Two qubits with antisymmetric exchange, and two modes with longitudinal and transverse coupling

With Pauli matrices X, Y, Z and untruncated oscillators a and b, in units of a's quantum,
H = 0.5(Z₁ + Z₂) + 0.5(X₁Z₂ − Z₁X₂) + a†a + 0.5b†b + 0.3Z₁(a + a†) + (0.4X₁ + 0.2X₂)(b + b†).
Bound the ground energy E from below, by sums of squares and by constraints on the ground state's moments.

Bounds are rounded outwards (lower ones down, upper ones up). Gaps and percentages come from the printed numbers, unless stated otherwise.

H is real. A Ritz state with up to 10 quanta gives E ≤ −1.62595555, which is S ≈ 0.212 below the uncoupled level at −1.414. Dropping the squares A†A with A = 0.3Z₁ + a and 0.5A†A with A = 0.8X₁ + 0.4X₂ + b leaves −0.49 + 0.5(Z₁ + Z₂) − 0.32X₁X₂ + 0.5(X₁Z₂ − Z₁X₂), so E ≥ −1.9400, a gap of 1.5 S.

Any other squares A†A may be dropped too, if what remains acts on the qubits alone. Letting A combine a, a†, b, b† and qubit operators of the same symmetry gives −1.6537, closing 91% of that gap. Further terms in A, the best pair first, with the runners-up in brackets:
Z₁b and Z₁b†: −1.6377, 96% closed (in their place, the pair with Z₁Z₂b would reach about −1.6391 and that with X₂b −1.6418).
iY₁b and iY₁b†: −1.6311, 98% closed (in their place, the pair with X₁a would reach about −1.6316 and that with iY₁a −1.6321).
X₁X₂b and X₁X₂b†: −1.6293, 99% closed (in their place, the pair with Y₁Y₂b would reach about −1.6296 and that with X₁Z₂a −1.6296).
X₁a and X₁a†: −1.6283, 99% closed (in their place, the pair with X₁Z₂a would reach about −1.6284 and that with Z₁a −1.6284).

Pruned and rounded, such a certificate is H = R + Σ Qᵢⱼvᵢ†vⱼ, with Q positive semidefinite and given by its lower triangle:
v = (X₁, iY₁, Z₁, X₂, iY₂, iY₁X₂, iY₁Z₂, a, b, b†),
Q = [0.341; −0.103, 0.046; 0.016, −0.018, 0.105; 0.183, −0.066, 0.019, 0.108; −0.162, 0.07, −0.028, −0.104, 0.111; 0.088, −0.038, 0.015, 0.057, −0.06, 0.034; 0.095, −0.041, 0.017, 0.061, −0.065, 0.035, 0.039; 0, 0, 0.3, 0, 0, 0, 0, 1; 0.313, −0.051, −0.028, 0.133, −0.08, 0.044, 0.047, 0, 0.431; 0.087, −0.051, 0.028, 0.067, −0.08, 0.044, 0.047, 0, 0, 0.069].
Expanding reproduces H's terms with oscillators, here up to adjoints:
Z₁a: 0.3
X₁b: 0.313 + 0.087 = 0.4
X₂b: 0.133 + 0.067 = 0.2
a†a: 1
b†b: 0.431 + 0.069 = 0.5
iY₁b: 0.051 − 0.051 = 0
Z₁b: −0.028 + 0.028 = 0
iY₂b: 0.08 − 0.08 = 0
iY₁X₂b: −0.044 + 0.044 = 0
iY₁Z₂b: −0.047 + 0.047 = 0
What remains is R = −0.853 + 0.036X₁ + 0.294Z₁ + 0.076X₂ + 0.374Z₂ − 0.396X₁X₂ + 0.466X₁Z₂ − 0.262Y₁Y₂ − 0.362Z₁X₂ + 0.19Z₁Z₂, whose lowest eigenvalue gives E ≥ −1.717. This short version closes 71% of the first gap.

Allowing every A that is linear in the oscillators is the same as minimizing ⟨H⟩ over moments of degree 2 with all ⟨A†A⟩ ≥ 0, and gives −1.62610. An eigenstate also has ⟨[H, O]⟩ = 0, which that optimum violates. Of the most violated cases, these four gain most, with shares from unrounded bounds:
[H, X₂b²] = −0.4b − 0.8X₁X₂b − X₂b² + iY₂b² + iX₁Y₂b² has the mean −0.0056. Imposed alone, it closes 3.2% of what is left.
[H, Z₂b] = −0.2iY₂ − 0.4X₁Z₂ − 0.5Z₂b + iZ₁Y₂b − 0.4i(Y₂b² + Y₂b†b) has the mean 0.0010. Imposed alone, it closes under 1% of what is left.
[H, Z₁b] = −0.4iY₁ − 0.2Z₁X₂ − 0.5Z₁b − iY₁Z₂b − 0.8i(Y₁b² + Y₁b†b) has the mean 0.0013. Imposed alone, it closes under 1% of what is left.
[H, X₁b] = −0.4 − 0.2X₁X₂ − 0.5X₁b + iY₁b − iY₁X₂b + 0.6i(Y₁ab + Y₁a†b) has the mean 6.9e-4. Imposed alone, it closes under 1% of what is left.
A ground state has ⟨O†[H, O]⟩ ≥ 0 as well, since O cannot lower its energy. The cases that limit the fourth moments are
O = a²: ⟨0.6Z₁a†²a + 2a†²a²⟩ ≤ 0.
O = ab: ⟨0.4X₁a†b†a + 0.2X₂a†b†a + 0.3Z₁a†b†b + 1.5a†b†ab⟩ ≤ 0.
O = b²: ⟨0.8X₁b†²b + 0.4X₂b†²b + b†²b²⟩ ≤ 0.

In the table O runs over the products whose commutator fits the degree, and ⟨Oᵢ†[H, Oⱼ]⟩ is a positive matrix.
constraints | moments | lower bound | gap/S | time
degree 2: squares | 125 | −1.62610 | 6.8e-4 | 20 ms
and [H, O] | 125 | −1.626007 | 2.4e-4 | 20 ms
and O†[H, O] | 125 | −1.626007 | 2.4e-4 | 40 ms
degree 4: squares alone | 571 | −1.62610 | 6.8e-4 | 0.4 s
and O†[H, O] for O = a², ab, b² | 571 | −1.625985 | 1.4e-4 | 0.4 s
and [H, O] | 571 | −1.6259577 | 1.0e-5 | 0.7 s
and O†[H, O] | 571 | −1.62595557 | 9.4e-8 | 2 s
Squares of degree 4 alone gain nothing, as their quartic terms cannot cancel. The solver's residuals are bounded with the ground state's ‖aᵏψ‖ ≤ 0.3ᵏ and ‖bᵏψ‖ ≤ 1.2ᵏ, which follow from taking those powers for O. Maximizing ⟨H⟩ under the last row's constraints gives E ≤ −1.6259555 with no trial state.

With ⟨H⟩ held below the Ritz bound, the sixth row encloses these moments of the equal mixture of ground states:
moment | first row's optimum (uncertified) | proved
⟨Z₁⟩ | −0.530 | [−0.5305, −0.5303]
⟨Z₂⟩ | −0.789 | [−0.7898, −0.7896]
⟨X₁Z₂⟩ | −0.748 | [−0.7484, −0.7482]
⟨Z₁X₂⟩ | 0.498 | [0.4984, 0.4986]
⟨Z₁a⟩ | −0.166 | [−0.1663, −0.1662]
⟨X₁b⟩ | −0.457 | [−0.4554, −0.4552]
⟨X₂b⟩ | −0.145 | [−0.1440, −0.1438]
⟨a²⟩ | 0.050 | [0.0498, 0.0499]
⟨a†a⟩ | 0.036 | [0.0363, 0.0365]